Counting the bound states of the well e^(−r) + 4e^(−3r)

In the continuum in three dimensions, H = −∇² + V(r) (ħ = 1, mass ½), with V(r) = −150(e^(−r) + 4e^(−3r)). For E = 0, −40 and −140, limit the number N(ℓ) of levels below E with angular momentum ℓ, and the total Σ(2ℓ + 1)N(ℓ).

Limits and their constants are rounded outwards to the digits shown (lower ones down, upper ones up), before being turned into whole counts. The tables' limits and the percentages come from the printed numbers.

In t = ln r, N(ℓ) counts the levels of −d²/dt² − q below −λ², where λ = ℓ + ½ and q = r²(E − V). At E = 0, q = 150r²(1 + 4e^(−2r))e^(−r), which peaks at r ≈ 1.5. As q ≤ 90.31 ≤ 10.5², only ℓ ≤ 9 can count (Hardy). Each nodal interval needs its own share of ∫q₊^p dt, where q₊ = max(q, 0) (Bargmann for p = 1, otherwise Glaser–Martin–Grosse–Thirring):
∫q₊ dt = 650/3 ≈ 216.67, times 1/2, gives N ≤ 108.4/λ
∫q₊² dt = 171875/12 ≈ 14323, times 3/16, gives N ≤ 2686/λ³
∫q₊⁴ dt ≈ 8.5889×10⁷, times 945/8192, gives N ≤ 9908000/λ⁷
∫√q₊ dt ≈ 31.687, times 2/π, gives N ≤ 20.18, as V is monotonic (Calogero–Cohn)
Solvable wells in t, with y ∝ r^b, give both limits. Morse's c + A(2y − y²) has ⌈(√A − √(λ² − c))/|b| − ½⌉ levels. Pöschl and Teller's c + Ay/(1 + y)² has ⌈(√(A + b²/4) − 2√(λ² − c))/b − ½⌉ levels. A negative count means none. Interval arithmetic proves:
(a) Aimed at ℓ = 6, y = √(r/1.6) allows q ≥ −90.36 + 180(2y − y²), so N ≥ ⌈26.332 − 2√(λ² + 90.36)⌉.
(b) Aimed at ℓ = 0, y = √(r/1.8) allows q ≥ −54.8 + 130(2y − y²), so N ≥ ⌈22.303 − 2√(λ² + 54.8)⌉.
(c) Aimed at ℓ = 0, y = (r/1.4)^(3/2) allows q ≤ 396y/(1 + y)², so N ≤ ⌈12.776 − 4λ/3⌉.
The table has the three integral limits that depend on λ, which are to be rounded down, and the lettered ones, which are to be rounded up. Then come the range that all the limits prove, Calogero and Cohn's included, and the true N from a validated node count.
ℓ | p=1 | p=2 | p=4 | (a) | (b) | (c) | proved | N
0 | 216.8 | 21500 | 1270000000 | 7.29 | 7.46 | 12.11 | 8–13 | 10
1 | 72.3 | 796 | 580000 | 7.08 | 7.19 | 10.78 | 8–11 | 9
2 | 43.4 | 172 | 16300 | 6.67 | 6.67 | 9.45 | 7–10 | 8
3 | 30.98 | 62.7 | 1540 | 6.07 | 5.92 | 8.11 | 7–9 | 7
4 | 24.1 | 29.5 | 266 | 5.29 | 4.97 | 6.78 | 6–7 | 6
5 | 19.8 | 16.2 | 65.1 | 4.36 | 3.85 | 5.45 | 5–6 | 5
6 | 16.7 | 9.79 | 20.3 | 3.30 | 2.60 | 4.11 | 4–5 | 4
7 | 14.5 | 6.37 | 7.43 | 2.11 | 1.22 | 2.78 | 3 | 3
8 | 12.8 | 4.38 | 3.10 | 0.82 | −0.25 | 1.45 | 1–2 | 1
9 | 11.5 | 3.14 | 1.42 | −0.55 | −1.79 | 0.11 | 0–1 | 0
The total, 349, is bracketed by 8 + 24 + 35 + 49 + 54 + 55 + 52 + 45 + 17 = 339 and 13 + 33 + 50 + 63 + 63 + 66 + 65 + 45 + 34 + 19 = 451. For ℓ ≤ 9, Bargmann alone allows 2113, and all the integrals 953. Numerically, as λ rises from ½, N drops at λ ≈ 0.946, 2.168, 3.264, 4.276, 5.223, 6.115, 6.958, 7.753, 8.497 and 9.181. These have Σλ ≈ 54.381 and Σλ³ ≈ 2685.4, which are 50% and 99.98% of their Lieb–Thirring limits, 108.4 and 2686.

At E = −40, q = 10r²(−4 + 15e^(−r) + 60e^(−3r)), which peaks at r ≈ 0.73 and vanishes at 1.50. As q ≤ 53 ≤ 7.5², only ℓ ≤ 6 can count. The integrals are about 83.920, 3148.9, 6292800 and 16.620, so N ≤ 41.96/λ, 590.5/λ³, 726000/λ⁷ and 10.59.
(a) Aimed at ℓ = 4, y = r/0.73 allows q ≥ −18.03 + 71(2y − y²), so N ≥ ⌈7.926 − √(λ² + 18.03)⌉.
(b) Aimed at ℓ = 0, y = (r/0.83)^(5/4) allows q ≥ −1.53 + 49(2y − y²), so N ≥ ⌈5.100 − 4√(λ² + 1.53)/5⌉.
(c) Aimed at ℓ = 4, y = (r/0.66)^(5/2) allows q ≤ 8.32 + 192y/(1 + y)², so N ≤ ⌈5.066 − 4√(λ² − 8.32)/5⌉ for λ² > 8.32.
(d) Aimed at ℓ = 0, y = (r/0.62)² allows q ≤ 0.09 + 228y/(1 + y)², so N ≤ ⌈7.067 − √(λ² − 0.09)⌉.
ℓ | p=1 | p=2 | p=4 | (a) | (b) | (c) | (d) | proved | N
0 | 83.92 | 4730 | 93000000 | 3.65 | 4.03 | none | 6.67 | 5–7 | 5
1 | 27.98 | 175 | 42500 | 3.42 | 3.54 | none | 5.60 | 4–6 | 4
2 | 16.8 | 37.8 | 1190 | 2.99 | 2.86 | none | 4.59 | 3–5 | 4
3 | 11.99 | 13.8 | 113 | 2.42 | 2.13 | 3.49 | 3.58 | 3–4 | 3
4 | 9.33 | 6.49 | 19.5 | 1.73 | 1.36 | 2.31 | 2.58 | 2–3 | 2
5 | 7.63 | 3.55 | 4.77 | 0.97 | 0.59 | 1.32 | 1.58 | 1–2 | 2
6 | 6.46 | 2.16 | 1.49 | 0.16 | −0.20 | 0.41 | 0.58 | 1 | 1
The total, 111, is bracketed by 5 + 12 + 15 + 21 + 18 + 11 + 13 = 95 and 7 + 18 + 25 + 28 + 27 + 22 + 13 = 140.

At E = −140, q = 10r²(−14 + 15e^(−r) + 60e^(−3r)), which peaks at r ≈ 0.42 and vanishes at 0.728. As q ≤ 22.72 ≤ 5.5², only ℓ ≤ 4 can count. The integrals are about 30.508, 479.43, 173370 and 9.5211, so N ≤ 15.26/λ, 89.90/λ³, 20000/λ⁷ and 6.07.
(a) Aimed at ℓ = 3, y = (r/0.42)^(5/4) allows q ≥ −5.37 + 28(2y − y²), so N ≥ ⌈3.733 − 4√(λ² + 5.37)/5⌉.
(b) Aimed at ℓ = 0, y = (r/0.44)^(3/2) allows q ≥ −0.36 + 22(2y − y²), so N ≥ ⌈2.626 − 2√(λ² + 0.36)/3⌉.
(c) Aimed at ℓ = 3, y = (r/0.39)³ allows q ≤ 4.67 + 76y/(1 + y)², so N ≤ ⌈2.449 − 2√(λ² − 4.67)/3⌉ for λ² > 4.67.
(d) Aimed at ℓ = 0, y = (r/0.31)^(5/2) allows q ≤ 0.16 + 120y/(1 + y)², so N ≤ ⌈3.911 − 4√(λ² − 0.16)/5⌉.
ℓ | p=1 | p=2 | p=4 | (a) | (b) | (c) | (d) | proved | N
0 | 30.6 | 720 | 2560000 | 1.83 | 2.10 | none | 3.68 | 3–4 | 3
1 | 10.2 | 26.7 | 1180 | 1.52 | 1.54 | none | 2.76 | 2–3 | 2
2 | 6.11 | 5.76 | 32.8 | 1.005 | 0.91 | 1.62 | 1.94 | 2 | 2
3 | 4.36 | 2.10 | 3.11 | 0.37 | 0.25 | 0.62 | 1.13 | 1 | 1
4 | 3.40 | 0.99 | 0.54 | −0.32 | −0.41 | −0.18 | 0.33 | 0 | 0
The total, 26, is bracketed by 3 + 6 + 10 + 7 = 26 and 4 + 9 + 10 + 7 = 30.